From DG towards DQG, one inequality at a time: triplet BeSi, (6e, 8o)

The bond length is set to 2.13 Å. H is the Coulomb Hamiltonian of 6 electrons in the 8 natural orbitals of a ³A₂ CASSCF/cc-pVTZ solution, with 6 inner orbitals (4 a₁, 1 b₁, 1 b₂) kept full. This finite model is defined by its integrals in double precision, and its lower bounds say nothing about the continuum.

Orbitals (C2v labels; main atomic weights; outer means beyond the valence shells):
1 (a₁): σ; Si 3s 78%, Be 2s 16%
2 (a₁): σ; Be 2s 46%, Si 3p 36%
3 (b₁), 4 (b₂): Si 3pπ
5 (a₁): nonbonding σ; Si 3p 43%, Be 2p 29%
6 (b₁), 7 (b₂): π*; Be 2p 70%, Si 3p 10%, non-valence 20%
8 (a₁): partly outer σ

The determinant Φ with occupations |22110000⟩ and unpaired spins up lies at −303.4366 hartree. E is H's lowest triplet eigenvalue, in millihartree (mEh) from there, and −E will be called the correlation energy. Starting from the DG lower bound, how much does each short violated inequality of type Q buy?

Energy bounds are rounded outwards (lower ones down, upper ones up). The gaps and percentages that follow come from the printed numbers.

⟨H⟩ is linear in the one- and two-electron density matrices (the moments), so its minimum under conditions that every state obeys is a lower bound, here certified in interval arithmetic. The minimizing moments are called the optimum. With annihilators a, occupations n = a†a and their total N, ⟨B†B⟩ ≥ 0 for any linear combination B of monomials aa (D), a†a† (Q) or a†a (G). With S_z = S = 1, the sum rules are ⟨X(N↑ − 4)⟩ = ⟨X(N↓ − 2)⟩ = ⟨XS₊⟩ = 0 for X = 1 or a†a.

Full CI (384 ³A₂ functions) gives a state Ψ with the leading weights |22110000⟩ 0.819, |20112000⟩ 0.075, |21111000⟩ 0.032, |21011100⟩ 0.0082, |21101010⟩ 0.0082, |11111001⟩ 0.0070 and occupations 1.958, 1.747, 0.987, 0.987, 0.225, 0.036, 0.036, 0.024. Ψ proves E ≤ −84.64 and is numerically exact, so a lower bound's gap to that is its own slack. DG gives E ≥ −103.81, a gap of 23% of the correlation energy, and DQG gives E ≥ −100.70 (19%, in 0.8 s). Each step below finds a few monomials that expose a violation in the last optimum, imposes the condition on all their combinations (a small block of its matrix), and minimizes again. Progress is given as a share of the way from DG to DQG. Moments are uncertified, and those of the DG optimum include the occupations 1.928, 1.708, 0.959, 0.959, 0.321, 0.046, 0.046, 0.035.

Step 1. The optimum violates Q on orbitals 3, 4 [Si 3pπ]. For B = a†₃↑a†₄↑, B†B = (1−n₃↑)(1−n₄↑) = 1 − n₃↑ − n₄↑ + n₃↑n₄↑ has the mean 0.004 in Ψ, but −0.007 in that optimum. Then E ≥ −103.77, up by 0.04, and 1.3% of the way.

Step 2. The optimum violates Q on orbitals 3, 4 [Si 3pπ] and 6, 7 [π*]. Take B₁ = a†₆↑a†₇↑ and B₂ = a†₃↑a†₄↑.
rounded mean of | Ψ | after step 1
B₁†B₁ = (1−n₆↑)(1−n₇↑) = 1 − n₆↑ − n₇↑ + n₆↑n₇↑ | 0.948 | 0.947
B₂†B₂ = (1−n₃↑)(1−n₄↑) = 1 − n₃↑ − n₄↑ + n₃↑n₄↑ | 0.004 | 0.000
B₁†B₂ = a₇↑a₆↑a†₃↑a†₄↑ = a†₃↑a†₄↑a₇↑a₆↑ | 0.055 | 0.082
In the last column B₂ has a mean square of about zero, which by Cauchy–Schwarz leaves no room for such a cross term. For B = B₁ − 8B₂, ⟨B†B⟩ = 0.947 + 64×0.000 − 16×0.082 = −0.365, against 0.324 in Ψ. Then E ≥ −103.64, up by 0.13, and 5.5% of the way.

Step 3. The optimum violates Q on orbitals 1, 2 [σ] and 5 [nonbonding σ]. Take B₁ = a†₅↑a†₅↓, B₂ = a†₂↑a†₂↓ and B₃ = a†₁↑a†₁↓.
rounded mean of | Ψ | after step 2
B₁†B₁ = (1−n₅↑)(1−n₅↓) = 1 − n₅↑ − n₅↓ + n₅↑n₅↓ | 0.8554 | 0.7688
B₂†B₂ = (1−n₂↑)(1−n₂↓) = 1 − n₂↑ − n₂↓ + n₂↑n₂↓ | 0.0886 | 0.0936
B₃†B₃ = (1−n₁↑)(1−n₁↓) = 1 − n₁↑ − n₁↓ + n₁↑n₁↓ | 0.0042 | 0.0189
B₁†B₂ = a₅↓a₅↑a†₂↑a†₂↓ = a†₂↑a†₂↓a₅↓a₅↑ | −0.2508 | −0.2490
B₁†B₃ = a₅↓a₅↑a†₁↑a†₁↓ = a†₁↑a†₁↓a₅↓a₅↑ | −0.0276 | −0.0637
B₂†B₃ = a₂↓a₂↑a†₁↑a†₁↓ = a†₁↑a†₁↓a₂↓a₂↑ | 0.0113 | 0.0043
For B = 2B₁ + 5B₂ + 5B₃, the last column gives ⟨B†B⟩ = 4×0.7688 + 25×0.0936 + 25×0.0189 − 20×0.2490 − 20×0.0637 + 50×0.0043 = −0.1513, against 0.7386 in Ψ. Then E ≥ −103.63, up by 0.01, and 5.8% of the way.

Step 4. The optimum violates Q on orbitals 1, 2 [σ], 4 [Si 3pπ] and 5 [nonbonding σ]. Take B₁ = a†₄↑a†₄↓, B₂ = a†₂↓a†₅↑ and B₃ = a†₁↑a†₁↓.
rounded mean of | Ψ | after step 3
B₁†B₁ = (1−n₄↑)(1−n₄↓) = 1 − n₄↑ − n₄↓ + n₄↑n₄↓ | 0.0192 | 0.0552
B₂†B₂ = (1−n₂↓)(1−n₅↑) = 1 − n₂↓ − n₅↑ + n₂↓n₅↑ | 0.0383 | 0.0331
B₃†B₃ = (1−n₁↑)(1−n₁↓) = 1 − n₁↑ − n₁↓ + n₁↑n₁↓ | 0.0042 | 0.0190
B₁†B₂ = a₄↓a₄↑a†₂↓a†₅↑ = a†₂↓a†₅↑a₄↓a₄↑ | −0.0014 | −0.0031
B₁†B₃ = a₄↓a₄↑a†₁↑a†₁↓ = a†₁↑a†₁↓a₄↓a₄↑ | −0.0014 | −0.0158
B₂†B₃ = a₅↑a₂↓a†₁↑a†₁↓ = a†₁↑a†₁↓a₅↑a₂↓ | −0.0023 | −0.0244
For B = B₁ + 2B₂ + 3B₃, the last column gives ⟨B†B⟩ = 0.0552 + 4×0.0331 + 9×0.0190 − 4×0.0031 − 6×0.0158 − 12×0.0244 = −0.0414, against 0.1686 in Ψ. Then E ≥ −103.63, with no visible gain.

Step 5. The optimum violates Q on orbitals 1, 2 [σ], 3 [Si 3pπ] and 5 [nonbonding σ]. Take B₁ = a†₃↑a†₃↓, B₂ = a†₂↓a†₅↑ and B₃ = a†₁↑a†₁↓.
rounded mean of | Ψ | after step 4
B₁†B₁ = (1−n₃↑)(1−n₃↓) = 1 − n₃↑ − n₃↓ + n₃↑n₃↓ | 0.0192 | 0.0560
B₂†B₂ = (1−n₂↓)(1−n₅↑) = 1 − n₂↓ − n₅↑ + n₂↓n₅↑ | 0.0383 | 0.0342
B₃†B₃ = (1−n₁↑)(1−n₁↓) = 1 − n₁↑ − n₁↓ + n₁↑n₁↓ | 0.0042 | 0.0189
B₁†B₂ = a₃↓a₃↑a†₂↓a†₅↑ = a†₂↓a†₅↑a₃↓a₃↑ | −0.0014 | −0.0041
B₁†B₃ = a₃↓a₃↑a†₁↑a†₁↓ = a†₁↑a†₁↓a₃↓a₃↑ | −0.0014 | −0.0159
B₂†B₃ = a₅↑a₂↓a†₁↑a†₁↓ = a†₁↑a†₁↓a₅↑a₂↓ | −0.0023 | −0.0217
For B = B₁ + 2B₂ + 3B₃, the last column gives ⟨B†B⟩ = 0.0560 + 4×0.0342 + 9×0.0189 − 4×0.0041 − 6×0.0159 − 12×0.0217 = −0.0093, against 0.1686 in Ψ. Then E ≥ −103.62, up by 0.01, and 6.1% of the way.

At step 5, withdrawing the block of step 1, 2, 3, 4 or 5 would cost under 0.01, 0.13, 0.02, 0.01 or 0.01 mEh. After step 5 the search finds nothing more to add. After step 5, the whole matrix still has an eigenvalue of −0.031 in Q.